Two qubits with Heisenberg exchange, and two modes with longitudinal and transverse coupling

With Pauli matrices X, Y, Z and untruncated oscillators a and b, in units of a's quantum,
H = 0.25(Z₁ + Z₂) − 0.5(X₁X₂ + Y₁Y₂ + Z₁Z₂) + a†a + 2b†b + (0.6Z₁ + 0.3Z₂)(a + a†) + 0.5(X₁ + X₂)(b + b†).
Bound the ground energy E from below, by sums of squares and by constraints on the ground state's moments.

Bounds are rounded outwards (lower ones down, upper ones up). Gaps and percentages come from the printed numbers, unless stated otherwise.

H is real and commutes with Z₁Z₂(−1)^(b†b). A Ritz state with up to 10 quanta gives E ≤ −1.95568434, which is S ≈ 0.956 below the uncoupled level at −1.000. Dropping the squares A†A with A = 0.6Z₁ + 0.3Z₂ + a and 2A†A with A = 0.25(X₁ + X₂) + b leaves −0.7 + 0.25(Z₁ + Z₂) − 0.75X₁X₂ − 0.5Y₁Y₂ − 0.86Z₁Z₂, so E ≥ −2.1191, a gap of 0.17 S.

Any other squares A†A may be dropped too, if what remains acts on the qubits alone. Letting A combine a, a†, b, b† and qubit operators of the same symmetry gives −1.9955, closing 76% of that gap. Further terms in A, the best pair first, with the runners-up in brackets:
X₁a and X₁a†: −1.9718, 90% closed (in their place, the pair with X₁b would reach about −1.9718 and that with iY₁b −1.9730).
iY₁a and iY₁a†: −1.9610, 97% closed (in their place, the pair with Y₁Y₂b would reach about −1.9658 and that with X₂a −1.9668).
X₂a and X₂a†: −1.9584, 98% closed (in their place, the pair with iY₂a would reach about −1.9586 and that with iZ₁Y₂a −1.9589).
Z₁b and Z₁b†: −1.9568, 99% closed (in their place, the pair with Z₁Z₂b would reach about −1.9570 and that with X₁X₂b −1.9571).
iY₁X₂b and iY₁X₂b†: −1.95627, 99.6% closed (in their place, the pair with X₁X₂b would reach about −1.95628 and that with iZ₁Y₂a −1.95644).

Pruned and rounded, such a certificate is H = R + Σ Qᵢⱼvᵢ†vⱼ, with Q positive semidefinite and given by its lower triangle:
v = (a),
Q = [0.002].
v = (X₁, iY₁, X₂, iY₂, X₁Z₂, b, b†, X₁a, X₁a†),
Q = [0.136; −0.085, 0.456; 0.155, −0.143, 0.234; −0.081, 0.162, −0.172, 0.174; −0.007, −0.163, −0.023, 0.006, 0.098; 0.468, −0.124, 0.422, −0.089, −0.02, 1.945; 0.032, −0.124, 0.078, −0.089, 0.02, 0, 0.055; 0.008, −0.574, −0.017, −0.036, 0.303, −0.021, 0.093, 0.982; −0.008, −0.026, 0.017, −0.036, −0.003, −0.093, 0.021, 0, 0.016].
Expanding reproduces H's terms with oscillators, for example:
Z₁a: 0.574 + 0.026 = 0.6
Z₂a: 0.303 − 0.003 = 0.3
X₁b: 0.468 + 0.032 = 0.5
X₂b: 0.422 + 0.078 = 0.5
a†a: 0.002 + 0.982 + 0.016 = 1
b†b: 1.945 + 0.055 = 2
a: 0.008 − 0.008 = 0
iY₁b: 0.124 − 0.124 = 0
iY₂b: 0.089 − 0.089 = 0
X₁X₂a: −0.017 + 0.017 = 0
What remains is R = −1.169 + 0.08(Z₁ − Z₂) − 0.822X₁X₂ − 0.824Y₁Y₂ − 0.826Z₁Z₂, whose lowest eigenvalue gives E ≥ −1.997. This short version closes 75% of the first gap.

Allowing every A that is linear in the oscillators is the same as minimizing ⟨H⟩ over moments of degree 2 with all ⟨A†A⟩ ≥ 0, and gives −1.95593. An eigenstate also has ⟨[H, O]⟩ = 0, which that optimum violates. Of the most violated cases, these four gain most, with shares from unrounded bounds:
[H, Y₁Y₂a] = −0.6iX₁Y₂ − 0.3iY₁X₂ − 0.5i(X₁Y₂a + Y₁X₂a) − Y₁Y₂a − 1.2i(X₁Y₂a² + X₁Y₂a†a) − 0.6i(Y₁X₂a² + Y₁X₂a†a) + i(Y₁Z₂ab + Y₁Z₂b†a + Z₁Y₂ab + Z₁Y₂b†a) has the mean 0.0095. Imposed alone, it closes 5.4% of what is left.
[H, X₁X₂a] = 0.3iX₁Y₂ + 0.6iY₁X₂ − X₁X₂a + 0.5i(X₁Y₂a + Y₁X₂a) + 0.6i(X₁Y₂a² + X₁Y₂a†a) + 1.2i(Y₁X₂a² + Y₁X₂a†a) has the mean −0.0086. Imposed alone, it closes 4.7% of what is left.
[H, iY₁X₂a] = 0.6X₁X₂ − 0.3Y₁Y₂ + Z₁a − Z₂a + 0.5(X₁X₂a − Y₁Y₂a) − iY₁X₂a + 1.2(X₁X₂a² + X₁X₂a†a) − 0.6(Y₁Y₂a² + Y₁Y₂a†a) − Z₁X₂ab − Z₁X₂b†a has the mean 0.0092. Imposed alone, it closes 1.4% of what is left.
[H, iX₁Y₂a] = 0.3X₁X₂ − 0.6Y₁Y₂ − Z₁a + Z₂a + 0.5(X₁X₂a − Y₁Y₂a) − iX₁Y₂a + 0.6(X₁X₂a² + X₁X₂a†a) − 1.2(Y₁Y₂a² + Y₁Y₂a†a) − X₁Z₂ab − X₁Z₂b†a has the mean 0.0090. Imposed alone, it closes 1.3% of what is left.
A ground state has ⟨O†[H, O]⟩ ≥ 0 as well, since O cannot lower its energy. The cases that limit the fourth moments are
O = a²: ⟨1.2Z₁a†²a + 0.6Z₂a†²a + 2a†²a²⟩ ≤ 0.
O = ab: ⟨0.5(X₁a†b†a + X₂a†b†a) + 0.6Z₁a†b†b + 0.3Z₂a†b†b + 3a†b†ab⟩ ≤ 0.
O = b²: ⟨X₁b†²b + X₂b†²b + 4b†²b²⟩ ≤ 0.

In the table O runs over the products whose commutator fits the degree, and ⟨Oᵢ†[H, Oⱼ]⟩ is a positive matrix.
constraints | moments | lower bound | gap/S | time
degree 2: squares | 65 | −1.95593 | 2.6e-4 | 10 ms
and [H, O] | 65 | −1.95582 | 1.4e-4 | 20 ms
and O†[H, O] | 65 | −1.95582 | 1.4e-4 | 30 ms
degree 4: squares alone | 291 | −1.95593 | 2.6e-4 | 0.2 s
and O†[H, O] for O = a², ab, b² | 291 | −1.955705 | 2.2e-5 | 0.2 s
and [H, O] | 291 | −1.955697 | 1.3e-5 | 0.3 s
and O†[H, O] | 291 | −1.95568436 | 2.1e-8 | 0.8 s
Squares of degree 4 alone gain nothing, as their quartic terms cannot cancel. The solver's residuals are bounded with the ground state's ‖aᵏψ‖ ≤ 0.9ᵏ and ‖bᵏψ‖ ≤ 0.5ᵏ, which follow from taking those powers for O. Maximizing ⟨H⟩ under the last row's constraints gives E ≤ −1.9556833 with no trial state.

With ⟨H⟩ held below the Ritz bound, the sixth row encloses these moments of the equal mixture of ground states:
moment | first row's optimum (uncertified) | proved
⟨Z₁⟩ | −0.951 | [−0.9521, −0.9519]
⟨Z₂⟩ | −0.941 | [−0.9417, −0.9415]
⟨X₁X₂⟩ | 0.138 | [0.1368, 0.1371]
⟨Y₁Y₂⟩ | −0.051 | [−0.0510, −0.0507]
⟨Z₁Z₂⟩ | 0.912 | [0.9129, 0.9131]
⟨Z₁a⟩ | −0.830 | [−0.8302, −0.8300]
⟨Z₂a⟩ | −0.820 | [−0.8198, −0.8196]
⟨X₁b⟩ | −0.157 | [−0.1566, −0.1565]
⟨X₂b⟩ | −0.176 | [−0.1762, −0.1760]